Counting the levels of LiHe⁴⁺ under −0.5 at R = 4

An electron in ℝ³ has H = −½Δ − 3/r_A − 2/r_B in atomic units, with A and B fixed 4 apart. How many states, not counting spin, lie below E = −0.5?

Intervals for energies are rounded outwards (lower ends down, upper ends up). The percentage comes from the printed numbers.

The united atom, of charge 5, has n < 5 there, or 1 + 4 + 9 + 16 = 30 states. The classical phase space holds 37.1. None of this is a proof.

With ξ = (r_A+r_B)/4, η = (r_B−r_A)/4 and axial angular momentum ±m, 2r_Ar_B(H + 0.5) splits into
X = −∂(ξ²−1)∂ + m²/(ξ²−1) + 4(ξ²−1) − 20ξ and Y = −∂(1−η²)∂ + m²/(1−η²) + 4(1−η²) − 4η.
Its positive prefactor keeps the number of negative directions, so each pair of eigenvalues with αᵢ + βⱼ < 0 is one level under −0.5, whose united-atom name has l = j+m and n = i+l+1. On Laguerre and Legendre series X and Y are diagonal plus squares. Dropping all squares gives αᵢ ≥ 4(2i+m+1) − m²/4 − 40 and βⱼ ≥ l(l+1) − 4. Keeping the squares among the first N and L coefficients raises these floors, and setting the other coefficients to zero gives ceilings. That brackets the number of levels at each m:
N | L | m=0 | m=1 | m=2 | m=3 | m≥4 | states | time
0 | 0 | 0–24 | 0–17 | 0–10 | 0–6 | 0–1 | 0–92 | 1 ms
2 | 3 | 6–21 | 5–15 | 3–7 | 1–2 | 0 | 24–69 | 6 ms
3 | 5 | 11–16 | 8–9 | 4 | 1 | 0 | 37–44 | 7 ms
4 | 7 | 12–13 | 8 | 4 | 1 | 0 | 38–39 | 10 ms
5 | 9 | 12 | 8 | 4 | 1 | 0 | 38 | 10 ms

Here are the eigenvalues, each certified to a unit in its last place, and the last β with which each α has a negative sum. All of them grow with m, so the first empty m ends the list.
m = 0: α = −24.677, −18.216, −10.476, 0.198, …; β = 0.000, 5.119, 8.223, 14.163, 22.098, 32.066, …. −24.677 pairs up to 22.098 (1sσ to 5gσ); −18.216 pairs up to 14.163 (2sσ to 5fσ); −10.476 pairs up to 8.223 (3sσ to 5dσ).
m = 1: α = −24.1, −15.8, −6.0, 6.0, …; β = 4.1, 8.7, 14.3, 22.2, 32.1, …. −24.1 pairs up to 22.2 (2pπ to 5gπ); −15.8 pairs up to 14.3 (3pπ to 5fπ); −6.0 pairs up to 4.1 (4pπ).
m = 2: α = −23.1, −13.1, −1.8, …; β = 8.9, 14.7, 22.4, 32.3, …. −23.1 pairs up to 22.4 (3dδ to 5gδ); −13.1 pairs up to 8.9 (4dδ).
m = 3: α = −21.7, −10.3, …; β = 15.3, 22.9, …. −21.7 pairs up to 15.3 (4fφ).
m = 4: α = −20.0, …; β = 23.5, …. No sum is negative.
That makes exactly 12 + 2×(8 + 4 + 1) = 38 states.

Compared with the united atom, 5fσ, 5fπ, 5gσ, 5dσ, 5gπ and 5gδ have sunk below −0.5 while 4sσ has risen above −0.5. As 38 > 30, merging the nuclei, which does bound the ground state from below, fails for excited ones. The last level in is 5gδ, in [−0.5135, −0.5134], and the first out is 4sσ, in [−0.4966, −0.4965]. Phase space was 2.4% too low.

At R = 8, X's last terms become 16(ξ²−1) − 40ξ, and Y's 16(1−η²) − 8η.
m = 0: α = −37.580, −26.865, −11.505, 7.217, …; β = 0.000, 13.091, 14.130, 21.406, 28.629, 38.446, …. −37.580 pairs up to 28.629 (1sσ to 5gσ); −26.865 pairs up to 21.406 (2sσ to 5fσ); −11.505 pairs up to 0.000 (3sσ).
m = 1: α = −33.9, −20.3, −3.0, …; β = 8.0, 17.6, 21.2, 29.0, 38.7, …. −33.9 pairs up to 29.0 (2pπ to 5gπ); −20.3 pairs up to 17.6 (3pπ, 4dπ).
m = 2: α = −29.61, −13.68, …; β = 16.02, 23.50, 29.84, …. −29.61 pairs up to 23.50 (3dδ, 4fδ).
m = 3: α = −24.9, −7.1, …; β = 24.3, 31.7, …. −24.9 pairs up to 24.3 (4fφ).
m = 4: α = −20.0, …; β = 33.5, …. No sum is negative.
That makes exactly 10 + 2×(6 + 2 + 1) = 28 states. From R = 4, the list loses 4dδ, 4pπ, 4pσ, 5gδ, 5fπ and 5dσ.

At R = 16, X's last terms become 64(ξ²−1) − 80ξ, and Y's 64(1−η²) − 16η.
m = 0: α = −68.616, −42.570, −11.864, 22.629, …; β = 0.000, 29.840, 29.845, 53.893, 54.758, 68.700, …. −68.616 pairs up to 54.758 (1sσ to 5gσ); −42.570 pairs up to 29.845 (2sσ to 4dσ); −11.864 pairs up to 0.000 (3sσ).
m = 1: α = −56.8, −28.3, 4.4, …; β = 16.0, 43.4, 43.5, 62.7, …. −56.8 pairs up to 43.5 (2pπ to 4fπ); −28.3 pairs up to 16.0 (3pπ).
m = 2: α = −44.8, −13.9, …; β = 32.0, 56.5, …. −44.8 pairs up to 32.0 (3dδ).
m = 3: α = −32.5, …; β = 48.0, …. No sum is negative.
That makes exactly 9 + 2×(4 + 1) = 19 states. From R = 4, the list loses 4fφ, 4fδ, 4dδ, 4dπ, 4pπ, 4pσ, 5gδ, 5gπ, 5fπ, 5fσ and 5dσ.